A pseudospin-9/2 Bose gas with collision energies 2, 3, 3, 0, 6: bounds for all particle numbers

N bosons share the 10 states of a pseudospin f = 9/2, such as the lowest Landau level of a sphere with 9 vortices. With n_F the number of pairs of total spin F = 1, 3, 5, 7, 9,
H = 2 n₁ + 3 n₃ + 3 n₅ + 6 n₉.
Bound the ground-state energy E_N for every N, and the energy per pair e = lim 2E_N/N².

Bounds are rounded outwards (lower ones down, upper ones up), and the certificate's constant down. Gaps and percentages come from the printed numbers.

The energy per pair is linear in the fractions x_F of pairs with each F, and any condensate bounds it from above. In one Zeeman state the x_F are squared Clebsch–Gordan coefficients, and the energies are about 6 for |9/2⟩, 3.176 for |7/2⟩, 3.510 for |5/2⟩, 3.518 for |3/2⟩ and 3.361 for |1/2⟩. The lowest has x = (0, 0, 0, 8/17, 9/17). Among all superpositions of two Zeeman states, the following have the two lowest interior minima. The state √p |7/2⟩ + √(1 − p) |−3/2⟩ has (54/17) p² + (8553/2431) (1 − p)² + (7710/2431) p(1 − p), which is at most 2.459 at p = 0.549. The state √p |5/2⟩ + √(1 − p) |−5/2⟩ has at most (3879/1105) p² + (3879/1105) (1 − p)² + 2.9745 p(1 − p), which is at most 2.499 at p = 1/2. Varying all 10 amplitudes gives e ≤ 2.402, with x ≈ (0.0057, 0.2780, 0.0646, 0.4247, 0.2270).

For k = 1, …, 9, the rank-k multipole's square, N + 2 Σ R_k(F) n_F with the 6j symbol R_k(F) = 10{9/2 9/2 F; 9/2 9/2 k}, isn't negative. So G_k = Σ R_k(F) x_F ≥ −1/(N − 1), which tends to 0. Minimizing over the x_F under such conditions bounds e from below. Start from e ≥ 0 at x₇ = 1, and each time impose the violated one that gains most. Only the closest runners-up are named, and bounds come from the unrounded minima.
1. G₃ = (−4550 x₁ + 555 x₃ + 2709 x₅ − 1568 x₇ + 1764 x₉)/6006 is −0.261 there. Imposing G₃ ≥ 0 gives e ≥ 1.099, at x₅ = 224/611 and x₇ = 387/611. In its place, G₂ (which was −0.48) would give 0.711.
2. G₂ = (58 x₁ + 23 x₃ − 19 x₅ − 32 x₇ + 36 x₉)/66 is −0.413 there. Imposing G₂ ≥ 0 gives e ≥ 1.947, at x₃ ≈ 0.561, x₅ ≈ 0.088 and x₇ ≈ 0.351. In its place, G₁ (which was −0.061) would give 1.304.
3. G₁ = (−95 x₁ − 75 x₃ − 39 x₅ + 13 x₇ + 81 x₉)/99 is −0.414 there. Imposing G₁ ≥ 0 gives e ≥ 2.364, at x₃ ≈ 0.294, x₅ ≈ 0.046, x₇ ≈ 0.436 and x₉ ≈ 0.224. In its place, G₄ (which was −0.14) would give 2.062.
4. G₇ = (5746 x₁ − 11424 x₃ + 19176 x₅ + 4603 x₇ + 81 x₉)/43758 is −0.010 there. Imposing G₇ ≥ 0 gives e ≥ 2.373, at x₁ ≈ 0.007, x₃ ≈ 0.278, x₅ ≈ 0.059, x₇ ≈ 0.431 and x₉ ≈ 0.225.
All 9 now hold. As Σ x_F = 1,
2 x₁ + 3 x₃ + 3 x₅ + 6 x₉ ≥ 2.3734 + 3.509 G₃ + 3.433 G₂ + 0.882 G₁ + 0.8661 G₇,
so for every N, 2.3734 N(N − 1) − 8.6901 N ≤ 2E_N ≤ 2.402 N(N − 1). This certificate is rounded.

Unrounded, the best condensate has, for k ≤ 8, G₁ ≈ 0, G₂ ≈ 0.0012, G₃ ≈ 0.0063, G₄ ≈ 0.028, G₅ ≈ 0.29, G₆ ≈ 0.082, G₇ ≈ 0.0016, G₈ ≈ 0.16. With its energy rounded up to 2.402, the excess of 0.0286 over 2.3734 comes from the certificate's terms (multiplier times value in the unrounded state), led by 3.509·0.00632 for G₃ (78%), 3.433·0.00117 for G₂ (14%) and 0.8661·0.00159 for G₇ (5%). The other 3% is rounding.

Any q of the bosons have at least the q-particle ground energy, so that energy per pair also bounds e. It can be taken for the plain H, or after subtracting the best multiples of the G_k.
q | levels | e ≥, plain | e ≥, with G_k | gap | time
2 | 5 | 0.000 | 2.373 | 3.8% | <1 ms
3 | 15 | 0.894 | 2.373 | 3.8% | 0.1 s
4 | 43 | 1.215 | 2.373 | 3.8% | 0.2 s
6 | 227 | 1.610 | 2.373 | 3.8% | 0.3 s
8 | 910 | 1.797 | 2.373 | 3.8% | 1 s
Gaps are shares of 174/55 − 2.402, the gain over the mean pair energy. So 2.373 ≤ e ≤ 2.402. With the energy capped at that upper bound, the linear program proves that the optimal condensate has 0.003 ≤ x₁ ≤ 0.032 and a spin per boson, √(24.75 G₁), of at most 0.90.

At finite N, the bounds on E_N are:
N | ≥ (same certificate) | ≥ (linear program at this N) | ≤ (diagonalization) | ≤ (condensate)
5 | 2.0 | 6.0 | 13.9 | 24.1
6 | 9.5 | 12.9 | 24.2 | 36.1
8 | 31.6 | 34.9 | 50.4 | 67.3
9 | 46.3 | 49.7 | 68.3 | 86.5
12 | 104.5 | 108.3 | 134.6 | 158.6